CH₃⁸⁺ as a kite: a two-sided bound from Temple's inequality, with the next level bounded by Sturmians

An electron moves around these fixed nuclei, with positions (x, y, z) in bohr:
  1: charge 6 at (0.01, 0, 0)
  2: charge 1 at (−0.89, 0, 0)
  3: charge 1 at (−0.59, 0.3, 0)
  4: charge 1 at (−0.59, −0.3, 0)
E is the ground-state energy. In atomic units, without the constant repulsion between the nuclei, H = −∇²/2 + V, where V is the sum over the nuclei of −(charge)/(distance from the nucleus). Write Δ for ∇².
A variational calculation with many Gaussians gives E ≈ −22.142 (computed). It guides the search, but the proof does not rely on it. The task is to bound E from both sides, without a basis set. Proved bounds are rounded outwards at each step, and the window comes from the printed bounds.

Let E₁ be the next level among states that are even in y and z, as the lowest one is. On these states (H − E)(H − E₁) ≥ 0, as no level lies between. For a trial state with mean ⟨H⟩ < E₁ and variance σ² = ⟨H²⟩ − ⟨H⟩², that gives
  ⟨H⟩ − σ²/(E₁ − ⟨H⟩) ≤ E ≤ ⟨H⟩ (Temple's inequality).
E₁ may be replaced by a proved lower bound that is still above ⟨H⟩, but not by a variational estimate, which is too high. So first bound E₁ from below.

Let T = (k² − ∇²)/2. By the Birman–Schwinger principle, H has as many levels below −k²/2 as −kT⁻¹V has eigenvalues above k. For one nucleus of charge Z, that operator's eigenvalues are Z/n, and its eigenfunctions are the Sturmians of shell n, which are hydrogen-like orbitals that all have the exponent k. Keep the shells n ≤ N on each nucleus, and raise its other eigenvalues to Z/(N + 1). In the inner product ⟨f|T|g⟩, that gives
  −kT⁻¹V ≤ C + F,
where the number C is the sum of Z/(N + 1) over the nuclei, and F is the sum of Z(1/n − 1/(N + 1)) times the projection on each shell that is kept. F has finite rank, so its eigenvalues are those of a small matrix of the Sturmians' overlaps. These are polynomials times exponentials, such as (1 + kR) exp(−kR) for two 1s Sturmians a distance R apart. If C plus F's second largest eigenvalue on these states is at most k, then E₁ ≥ −k²/2. Each step tries one more shell on each group of nuclei, up to N = 3, and keeps the best if it gains enough. Here are the smallest such k, rounded up, as shells are added, where N is listed for the groups of nuclei {1}, {2} and {3, 4}:
  N | size of the matrix | C | k | F's two largest eigenvalues | −k²/2, rounded down
  1, 1, 1 | 3 | 4.500 | 5.28 | 3.024, 0.771 | −14.0
  2, 1, 1 | 5 | 3.500 | 4.86 | 4.036, 1.355 | −11.9 (kept)
  1, 2, 1 | 5 | 4.333 | 5.25 | 3.036, 0.914 | −13.8
  1, 1, 2 | 6 | 4.167 | 5.18 | 3.100, 1.012 | −13.5
  3, 1, 1 | 9 | 3.000 | 4.84 | 4.537, 1.830 | −11.8
  2, 2, 1 | 7 | 3.333 | 4.81 | 4.055, 1.467 | −11.6
  2, 1, 2 | 8 | 3.167 | 4.75 | 4.136, 1.583 | −11.3 (kept)
One more step, not shown, raises the bound by less than 5% of its distance from the computed E, so it is not kept. At k = 4.75, the condition was verified in interval arithmetic, which proves E₁ ≥ −11.3.

Terms that are alike share a coefficient, and are written as sums:
  Σ is over all the nuclei
  Σ_A is over nucleus 1
  Σ_C is over nuclei 3 and 4
  Σ_K is over the pairs (2, 3) and (2, 4), 0.42 apart
  Σ_L is over the pair (3, 4), 0.60 apart
  Σ_M is over the pairs (1, 3) and (1, 4), 0.67 apart
  Σ_N is over the pair (1, 2), 0.90 apart
  Σ_T is over the triple (2, 3, 4)
Inside a sum, a, b and d are the electron's distances from the first, second and third nucleus. So |∇a| = 1 and Δa = 2/a, and c = ∇a·∇b is the cosine of the angle between the directions to the two nuclei. Also r² = x² + y² + z².

Now take ψ = P, with P a combination of Slater-like functions, so that Hψ = VP − ΔP/2. The variance is the mean square of Hψ/ψ − ⟨H⟩, the deviation of the local energy. The tables of regions show where that is large, but do not steer the search. Each round scans a fixed list of functions, with exponents and constants sized from the variational calculation, skipping any that are nearly combinations of those in use. Of the candidates that do not raise ⟨H⟩ too far, it keeps the one that gives the least σ². The others shown are sampled afterwards, favouring a low σ² or ⟨H⟩ but leaving out near-ties with the one kept. These rounds are only computed, and the last state is then treated rigorously.

Using the computed E, draw an exponent at random near 0.9√(−2E), and round it. Start with equal orbitals on all the nuclei, P = Σ(exp(−5.7a)).
Then ⟨H⟩ ≈ −11.379 and σ² ≈ 330. Temple's correction is about 330/0.079 ≈ 4200.

Round 1. The variance comes from these regions:
  region | probability | share of σ² | mean deviation there
  within 0.1 of nucleus 1 | 2% | 2% | −20
  within 0.1 of nucleus 2 | 2% | 26% | 44
  within 0.1 of nucleus 3 or 4 | 4% | 52% | 45
  in between | 86% | 19% | −3
  over 0.5 from every nucleus | 6% | 1% | −7
Some of the candidates have these Laplacians:
  f = Σ_K(exp(−5.7a)/(0.5 + b)), Δf = Σ_K((−11.4/(a(0.5 + b)) + 32.49/(0.5 + b) − 2/(b(0.5 + b)²) + 11.4c/(0.5 + b)² + 2/(0.5 + b)³) exp(−5.7a)).
  f = Σ_N((a + b)² exp(−2.85a − 2.85b)), Δf = Σ_N((4(a + b)/a − 5.7(a + b)²/a + 4(a + b)/b − 5.7(a + b)²/b + 4(1 + c) − 22.8(1 + c)(a + b) + 16.245(1 + c)(a + b)²) exp(−2.85a − 2.85b)).
  f = Σ_M(b exp(−5.7a)), Δf = Σ_M((2/b − 11.4b/a + 32.49b − 11.4c) exp(−5.7a)).
  f = Σ_M(exp(−5.7a)/(0.5 + b)), Δf = Σ_M((−11.4/(a(0.5 + b)) + 32.49/(0.5 + b) − 2/(b(0.5 + b)²) + 11.4c/(0.5 + b)² + 2/(0.5 + b)³) exp(−5.7a)).
With the coefficients that minimize σ² for each of the 90 candidates, the results include:
  function | its coefficient | ⟨H⟩ | σ²
  z² exp(−5.7√(0.05 + r²))/(0.05 + r²) | 2.3 | −12.17 | 318
  Σ_K(exp(−5.7a)/(0.5 + b)) | −0.13 | −12.06 | 320
  Σ_N((a + b)² exp(−2.85a − 2.85b)) | 52 | −13.82 | 52.9
  Σ_M(b exp(−5.7a)) | 57 | −20.85 | 28.6
  Σ_M(exp(−5.7a)/(0.5 + b)) | 170 | −22.01 | 6.14
Keep Σ_M(exp(−5.7a)/(0.5 + b)). Rounded, P = Σ(exp(−5.7a)) + 200 Σ_M(exp(−5.7a)/(0.5 + b)).
Then ⟨H⟩ ≈ −22.01 and σ² ≈ 6.1. Temple's correction is about 6.1/11 ≈ 0.55.

Round 2. The variance comes from these regions:
  region | probability | share of σ² | mean deviation there
  within 0.1 of nucleus 1 | 11% | 46% | −3
  within 0.1 of nucleus 3 or 4 | under 0.5% | 1% | 6
  over 0.5 from every nucleus | 4% | under 0.5% | −0.25
  elsewhere | 85% | 53% | 0.4
Some of the candidates have these Laplacians:
  f = Σ_A(a exp(−5.7a)), Δf = Σ_A((2/a − 22.8 + 32.49a) exp(−5.7a)).
  f = Σ_N(exp(−2.85a − 5.7b)), Δf = Σ_N((−5.7/a − 11.4/b + 8.1225(5 + 4c)) exp(−2.85a − 5.7b)).
  f = Σ_M((a − b) exp(−5.7a)), Δf = Σ_M((2/a − 11.4(a − b)/a − 2/b + 11.4(c − 1) + 32.49(a − b)) exp(−5.7a)).
  f = Σ_N(b exp(−5.7a)), Δf = Σ_N((2/b − 11.4b/a + 32.49b − 11.4c) exp(−5.7a)).
With the coefficients that minimize σ² for each of the 89 candidates, the results include:
  function | its coefficient | ⟨H⟩ | σ²
  Σ_A(a exp(−5.7a)) | −56 | −22.005 | 4.71
  Σ_N(exp(−2.85a − 5.7b)) | no gain (meaning under about 1%)
  Σ_M((a − b) exp(−5.7a)) | −69 | −22.129 | 0.554
  Σ_N(b exp(−5.7a)) | 150 | −22.092 | 3.28
Keep Σ_M((a − b) exp(−5.7a)). Rounded, P = Σ(exp(−5.7a)) + 180 Σ_M(exp(−5.7a)/(0.5 + b)) − 70 Σ_M((a − b) exp(−5.7a)).
Then ⟨H⟩ ≈ −22.129 and σ² ≈ 0.56. Temple's correction is about 0.56/11 ≈ 0.051.

Round 3. The variance comes from these regions:
  region | probability | share of σ² | mean deviation there
  within 0.1 of nucleus 1 | 12% | 26% | 0.6
  within 0.1 of nucleus 3 or 4 | under 0.5% | 5% | 4
  over 0.5 from every nucleus | 4% | 6% | −0.1
  elsewhere | 84% | 63% | −0.1
Some of the candidates have these Laplacians:
  f = exp(−5.7√(0.2 + r²)), Δf = (32.49r²/(0.2 + r²) + 5.7r²/((0.2 + r²)√(0.2 + r²)) − 17.1/√(0.2 + r²)) exp(−5.7√(0.2 + r²)).
  f = Σ_L(ab exp(−7.5a − 7.5b)), Δf = Σ_L((2a/b + 2b/a − 15a(2 + c) − 15b(2 + c) + 2c + 112.5ab(1 + c)) exp(−7.5a − 7.5b)).
  f = Σ_M(ab exp(−5a − 5b)), Δf = Σ_M((2a/b + 2b/a − 10a(2 + c) − 10b(2 + c) + 2c + 50ab(1 + c)) exp(−5a − 5b)).
  f = Σ_M((b − a) exp(−5.7b)), Δf = Σ_M((−2/a + 2/b − 11.4(b − a)/b + 11.4(c − 1) + 32.49(b − a)) exp(−5.7b)).
  f = Σ_N(exp(−7.5a − 7.5b)), Δf = Σ_N((−15/a − 15/b + 112.5(1 + c)) exp(−7.5a − 7.5b)).
With the coefficients that minimize σ² for each of the 88 candidates, the results include:
  function | its coefficient | ⟨H⟩ | σ²
  exp(−5.7√(0.2 + r²)) | 75 | −22.129 | 0.344
  Σ_L(ab exp(−7.5a − 7.5b)) | 1200 | −22.132 | 0.497
  Σ_M(ab exp(−5a − 5b)) | 380 | −22.137 | 0.223
  Σ_M((b − a) exp(−5.7b)) | 1.2 | −22.131 | 0.526
  Σ_N(exp(−7.5a − 7.5b)) | −670 | −22.130 | 0.527
Keep Σ_M(ab exp(−5a − 5b)). Rounded, P = Σ(exp(−5.7a)) + 84 Σ_M(exp(−5.7a)/(0.5 + b)) − 42 Σ_M((a − b) exp(−5.7a)) + 400 Σ_M(ab exp(−5a − 5b)).
Then ⟨H⟩ ≈ −22.137 and σ² ≈ 0.22. Temple's correction is about 0.22/11 ≈ 0.020.

Round 4. The variance comes from these regions:
  region | probability | share of σ² | mean deviation there
  within 0.1 of nucleus 1 | 12% | 5% | 0.07
  within 0.1 of nucleus 2 | under 0.5% | 4% | 11
  within 0.1 of nucleus 3 or 4 | under 0.5% | 5% | −1.4
  in between | 84% | 73% | −0.01
  over 0.5 from every nucleus | 4% | 13% | within ±0.05
Some of the candidates have these Laplacians:
  f = x² exp(−5.7√(0.2 + r²))/(0.2 + r²), Δf = (2/(0.2 + r²) − 39.9x²/((0.2 + r²)√(0.2 + r²)) − 14x²/(0.2 + r²)² + 32.49r²x²/(0.2 + r²)² + 28.5r²x²/((0.2 + r²)²√(0.2 + r²)) + 8r²x²/(0.2 + r²)³) exp(−5.7√(0.2 + r²)).
  f = Σ_C(a exp(−5.7a)), Δf = Σ_C((2/a − 22.8 + 32.49a) exp(−5.7a)).
  f = Σ_C(a exp(−10a)), Δf = Σ_C((2/a − 40 + 100a) exp(−10a)).
  f = Σ_M((a + b)² exp(−2.85a − 2.85b)), Δf = Σ_M((4(a + b)/a − 5.7(a + b)²/a + 4(a + b)/b − 5.7(a + b)²/b + 4(1 + c) − 22.8(1 + c)(a + b) + 16.245(1 + c)(a + b)²) exp(−2.85a − 2.85b)).
  f = Σ_M(exp(−5a − 5b)), Δf = Σ_M((−10/a − 10/b + 50 + 50c) exp(−5a − 5b)).
With the coefficients that minimize σ² for each of the 87 candidates, the results include:
  function | its coefficient | ⟨H⟩ | σ²
  x² exp(−5.7√(0.2 + r²))/(0.2 + r²) | −52 | −22.1395 | 0.136
  Σ_C(a exp(−5.7a)) | no gain
  Σ_C(a exp(−10a)) | −4.8 | −22.1372 | 0.210
  Σ_M((a + b)² exp(−2.85a − 2.85b)) | 3.9 | −22.1373 | 0.199
  Σ_T((a + b + d) exp(−1.9a − 1.9b − 1.9d)) | 1.8 | −22.1372 | 0.220
  Σ_M(exp(−5a − 5b)) | −20 | −22.1388 | 0.163
Keep x² exp(−5.7√(0.2 + r²))/(0.2 + r²). Rounded, P = Σ(exp(−5.7a)) + 72 Σ_M(exp(−5.7a)/(0.5 + b)) − 37 Σ_M((a − b) exp(−5.7a)) + 400 Σ_M(ab exp(−5a − 5b)) − 50x² exp(−5.7√(0.2 + r²))/(0.2 + r²).
Then ⟨H⟩ ≈ −22.140 and σ² ≈ 0.14. Temple's correction is about 0.14/11 ≈ 0.013.
One more round finds a smaller σ², but it is below the search's preset floor on σ², so that state is not kept, and the search stops.

For the last state kept, integration with interval arithmetic on boxes, with separate bounds at the nuclei and far away, gives −22.1406 ≤ ⟨H⟩ ≤ −22.1384 and σ² ≤ 0.138. Temple's correction is at most 0.138/10.8 ≤ 0.0128, which proves −22.1534 ≤ E ≤ −22.1384, a window of 0.015.